Pair creation of bosons on a star with five arms

The a are boson annihilation operators. Enclose the lowest eigenvalue E₀ of
  (a) H = 7a₁†a₁ + 10a₂†a₂ + 10a₃†a₃ + 12a₄†a₄ + 10a₅†a₅ + 12a₆†a₆ + (2a₁a₂ + 2a₁a₃ + 2a₁a₄ + 2a₁a₅ + 2a₁a₆ + h.c.)
  (b) H = 5a₁†a₁ + 5a₂†a₂ + 5a₃†a₃ + 5a₄†a₄ + 5a₅†a₅ + 5a₆†a₆ + (a₁a₂ + a₁a₃ + a₁a₄ + a₁a₅ + a₁a₆ + h.c.)
  (c) H = 6a₁†a₁ + 6a₂†a₂ + 6a₃†a₃ + 8a₄†a₄ + 6a₅†a₅ + 6a₆†a₆ + (a₁a₂ + a₁a₃ + 2a₁a₄ + a₁a₅ + a₁a₆ + h.c.)

Bounds are rounded outwards (lower ones down, upper ones up). Percentages come from the rounded numbers as printed.

(a) Write |A|² for A†A, and share each pair term between the squares of its two sites:
  |12a₁ + 2a₂† + 2a₃† + a₄† + 2a₅† + a₆†|² = 14 + 144a₁†a₁ + 4a₂†a₂ + 4a₃†a₃ + a₄†a₄ + 4a₅†a₅ + a₆†a₆ + (24a₁a₂ + 24a₁a₃ + 12a₁a₄ + 24a₁a₅ + 12a₁a₆ + 4a₃†a₂ + 2a₄†a₂ + 4a₅†a₂ + 2a₆†a₂ + 2a₄†a₃ + 4a₅†a₃ + 2a₆†a₃ + 2a₅†a₄ + a₆†a₄ + 2a₆†a₅ + h.c.)
  |a₁† + 9a₂|² = 1 + a₁†a₁ + 81a₂†a₂ + (9a₁a₂ + h.c.)
  |a₁† + 9a₃|² = 1 + a₁†a₁ + 81a₃†a₃ + (9a₁a₃ + h.c.)
  |3a₁† + 22a₄|² = 9 + 9a₁†a₁ + 484a₄†a₄ + (66a₁a₄ + h.c.)
  |a₁† + 9a₅|² = 1 + a₁†a₁ + 81a₅†a₅ + (9a₁a₅ + h.c.)
  |3a₁† + 22a₆|² = 9 + 9a₁†a₁ + 484a₆†a₆ + (66a₁a₆ + h.c.)
Subtracting these from H with weights 1/24, 1/9, 1/9, 1/44, 1/9, 1/44 leaves R, where
  264R = −350 + 68a₁†a₁ + 220a₂†a₂ + 220a₃†a₃ + 253a₄†a₄ + 220a₅†a₅ + 253a₆†a₆ − (44a₃†a₂ + 22a₄†a₂ + 44a₅†a₂ + 22a₆†a₂ + 22a₄†a₃ + 44a₅†a₃ + 22a₆†a₃ + 22a₅†a₄ + 11a₆†a₄ + 22a₆†a₅ + h.c.).
Its quadratic part is diagonally dominant, hence nonnegative, so E₀ ≥ −175/132 ≥ −1.3258.

For an upper bound, take (9 − a₁†a₂† − a₁†a₃† − a₁†a₄† − a₁†a₅† − a₁†a₆†)|0⟩. With amplitudes v₀ and vᵢⱼ, pair couplings g and frequencies ω, the energy is 2v₀Σ gᵢⱼvᵢⱼ + Σ (ωᵢ + ωⱼ)vᵢⱼ² over the squared norm. So ⟨H⟩ = [18·(−10) + 17 + 17 + 19 + 17 + 19]/86 = −91/86 ≤ −1.0581.

Hence −1.3258 ≤ E₀ ≤ −1.0581, a gap of 25% of the trial energy's depth below the vacuum (at 0). Numerically (uncertified) E₀ ≈ −1.2096, so the upper bound has 57% of the slack.

(b) Take
  |8a₁ + a₂† + a₃† + a₄† + a₅† + a₆†|² = 5 + 64a₁†a₁ + a₂†a₂ + a₃†a₃ + a₄†a₄ + a₅†a₅ + a₆†a₆ + (8a₁a₂ + 8a₁a₃ + 8a₁a₄ + 8a₁a₅ + 8a₁a₆ + a₃†a₂ + a₄†a₂ + a₅†a₂ + a₆†a₂ + a₄†a₃ + a₅†a₃ + a₆†a₃ + a₅†a₄ + a₆†a₄ + a₆†a₅ + h.c.)
  |a₁† + 8a₂|² = 1 + a₁†a₁ + 64a₂†a₂ + (8a₁a₂ + h.c.)
  |a₁† + 8a₃|² = 1 + a₁†a₁ + 64a₃†a₃ + (8a₁a₃ + h.c.)
  |a₁† + 8a₄|² = 1 + a₁†a₁ + 64a₄†a₄ + (8a₁a₄ + h.c.)
  |a₁† + 8a₅|² = 1 + a₁†a₁ + 64a₅†a₅ + (8a₁a₅ + h.c.)
  |a₁† + 8a₆|² = 1 + a₁†a₁ + 64a₆†a₆ + (8a₁a₆ + h.c.)
Subtracting these from H with weights 1/16, 1/16, 1/16, 1/16, 1/16, 1/16 leaves R, where
  16R = −10 + 11a₁†a₁ + 15a₂†a₂ + 15a₃†a₃ + 15a₄†a₄ + 15a₅†a₅ + 15a₆†a₆ − (a₃†a₂ + a₄†a₂ + a₅†a₂ + a₆†a₂ + a₄†a₃ + a₅†a₃ + a₆†a₃ + a₅†a₄ + a₆†a₄ + a₆†a₅ + h.c.).
Its quadratic part is diagonally dominant, hence nonnegative, so E₀ ≥ −5/8 = −0.625.

For an upper bound, take (10 − a₁†a₂† − a₁†a₃† − a₁†a₄† − a₁†a₅† − a₁†a₆†)|0⟩. So ⟨H⟩ = [20·(−5) + 10 + 10 + 10 + 10 + 10]/105 = −10/21 ≤ −0.4761.

Hence −0.625 ≤ E₀ ≤ −0.4761, a gap of 31% of the trial energy's depth below the vacuum (at 0). Numerically E₀ ≈ −0.5279, so the lower bound has 65% of the slack.

(c) Take
  |10a₁ + a₂† + a₃† + 2a₄† + a₅† + a₆†|² = 8 + 100a₁†a₁ + a₂†a₂ + a₃†a₃ + 4a₄†a₄ + a₅†a₅ + a₆†a₆ + (10a₁a₂ + 10a₁a₃ + 20a₁a₄ + 10a₁a₅ + 10a₁a₆ + a₃†a₂ + 2a₄†a₂ + a₅†a₂ + a₆†a₂ + 2a₄†a₃ + a₅†a₃ + a₆†a₃ + 2a₅†a₄ + 2a₆†a₄ + a₆†a₅ + h.c.)
  |a₁† + 10a₂|² = 1 + a₁†a₁ + 100a₂†a₂ + (10a₁a₂ + h.c.)
  |a₁† + 10a₃|² = 1 + a₁†a₁ + 100a₃†a₃ + (10a₁a₃ + h.c.)
  |a₁† + 7a₄|² = 1 + a₁†a₁ + 49a₄†a₄ + (7a₁a₄ + h.c.)
  |a₁† + 10a₅|² = 1 + a₁†a₁ + 100a₅†a₅ + (10a₁a₅ + h.c.)
  |a₁† + 10a₆|² = 1 + a₁†a₁ + 100a₆†a₆ + (10a₁a₆ + h.c.)
Subtracting these from H with weights 1/20, 1/20, 1/20, 1/7, 1/20, 1/20 leaves R, where
  140R = −104 + 92a₁†a₁ + 133a₂†a₂ + 133a₃†a₃ + 112a₄†a₄ + 133a₅†a₅ + 133a₆†a₆ − (7a₃†a₂ + 14a₄†a₂ + 7a₅†a₂ + 7a₆†a₂ + 14a₄†a₃ + 7a₅†a₃ + 7a₆†a₃ + 14a₅†a₄ + 14a₆†a₄ + 7a₆†a₅ + h.c.).
Its quadratic part is diagonally dominant, hence nonnegative, so E₀ ≥ −26/35 ≥ −0.7429.

For an upper bound, take (13 − a₁†a₂† − a₁†a₃† − 2a₁†a₄† − a₁†a₅† − a₁†a₆†)|0⟩. So ⟨H⟩ = [26·(−8) + 12 + 12 + 14·4 + 12 + 12]/177 = −104/177 ≤ −0.5875.

Hence −0.7429 ≤ E₀ ≤ −0.5875, a gap of 26% of the trial energy's depth below the vacuum (at 0). Numerically E₀ ≈ −0.6522, so the lower bound has 58% of the slack.